One hole at infinite repulsion on a graph of seven sites and seven bonds

Six electrons, at most one to a site, move with the hopping T for each spin, whose one-particle matrix is also called T. For this Hamiltonian H, enclose the lowest eigenvalue E₀, and compare it with the fully polarized states, for
  (a) T = (c₁†c₂ + 3c₂†c₃ + c₃†c₄ + 3c₄†c₅ + 3c₄†c₆ + 3c₅†c₇ + 3c₆†c₇ + h.c.)
  (b) T = (2c₁†c₂ + 2c₂†c₃ + 2c₃†c₄ + 2c₄†c₅ + 2c₄†c₆ + 3c₅†c₇ + 3c₆†c₇ + h.c.)
  (c) T = (c₁†c₂ + c₂†c₃ + c₃†c₄ + 3c₄†c₅ + 3c₄†c₆ + c₅†c₇ + c₆†c₇ + h.c.)
  (d) T = (c₁†c₂ + c₂†c₃ + c₃†c₄ + 2c₄†c₅ + c₄†c₆ + c₅†c₇ + c₆†c₇ + h.c.)

Bounds are rounded outwards (lower ones down, upper ones up). Percentages come from the rounded numbers as printed.

(a) Split a state by the hole's site. Each hop maps one part unitarily onto another, so by Cauchy–Schwarz the energy is at least that of one particle whose amplitudes are the parts' norms, with every hopping negative (Nagaoka). For a positive vector, the least ratio of image to vector bounds that matrix from below. The negative hoppings map (1, 4, 7, 25, 24, 24, 24) to (−4, −22, −37, −151, −147, −147, −144), so E₀ ≥ −49/8 = −6.125.

Among polarized electrons the hole moves with −T. Here −T already has only negative hoppings, so a polarized state is a ground state. The amplitudes (0, 1, 2, 8, 8, 8, 8) go to (−1, −6, −11, −50, −48, −48, −48), and ⟨H⟩ = −1580/261 ≤ −6.0536.

Hence −6.125 ≤ E₀ ≤ −6.0536, a gap of 1.2% of the trial energy's depth below the spectrum's mean (at 0). Numerically (uncertified) E₀ ≈ −6.0565, so the lower bound has 96% of the slack.

(b) The negative hoppings map (2, 4, 7, 14, 15, 15, 17) to (−8, −18, −36, −74, −79, −79, −90), so E₀ ≥ −90/17 ≥ −5.2942.

Here −T already has only negative hoppings, so a polarized state is a ground state. The amplitudes (0, 1, 3, 6, 7, 7, 8) go to (−2, −6, −14, −34, −36, −36, −42), and ⟨H⟩ = −1092/208 = −21/4 = −5.25.

Hence −5.2942 ≤ E₀ ≤ −5.25, a gap of 0.84% of the trial energy's depth below the spectrum's mean (at 0). Numerically E₀ ≈ −5.2615, so the lower bound has 74% of the slack.

(c) The negative hoppings map (1, 2, 6, 25, 18, 18, 8) to (−2, −7, −27, −114, −83, −83, −36), so E₀ ≥ −83/18 ≥ −4.6112.

Here −T already has only negative hoppings, so a polarized state is a ground state. The amplitudes (0, 0, 2, 8, 6, 6, 3) go to (0, −2, −8, −38, −27, −27, −12), and ⟨H⟩ = −680/149 ≤ −4.5637.

Hence −4.6112 ≤ E₀ ≤ −4.5637, a gap of 1.0% of the trial energy's depth below the spectrum's mean (at 0). Numerically E₀ ≈ −4.5774, so the lower bound has 71% of the slack.

(d) The negative hoppings map (2, 4, 9, 21, 19, 12, 11) to (−4, −11, −25, −59, −53, −32, −31), so E₀ ≥ −31/11 ≥ −2.8182.

Here −T already has only negative hoppings, so a polarized state is a ground state. The amplitudes (1, 2, 4, 9, 8, 5, 5) go to (−2, −5, −11, −25, −23, −14, −13), and ⟨H⟩ = −600/216 = −25/9 ≤ −2.7777.

Hence −2.8182 ≤ E₀ ≤ −2.7777, a gap of 1.5% of the trial energy's depth below the spectrum's mean (at 0). Numerically E₀ ≈ −2.7824, so the lower bound has 88% of the slack.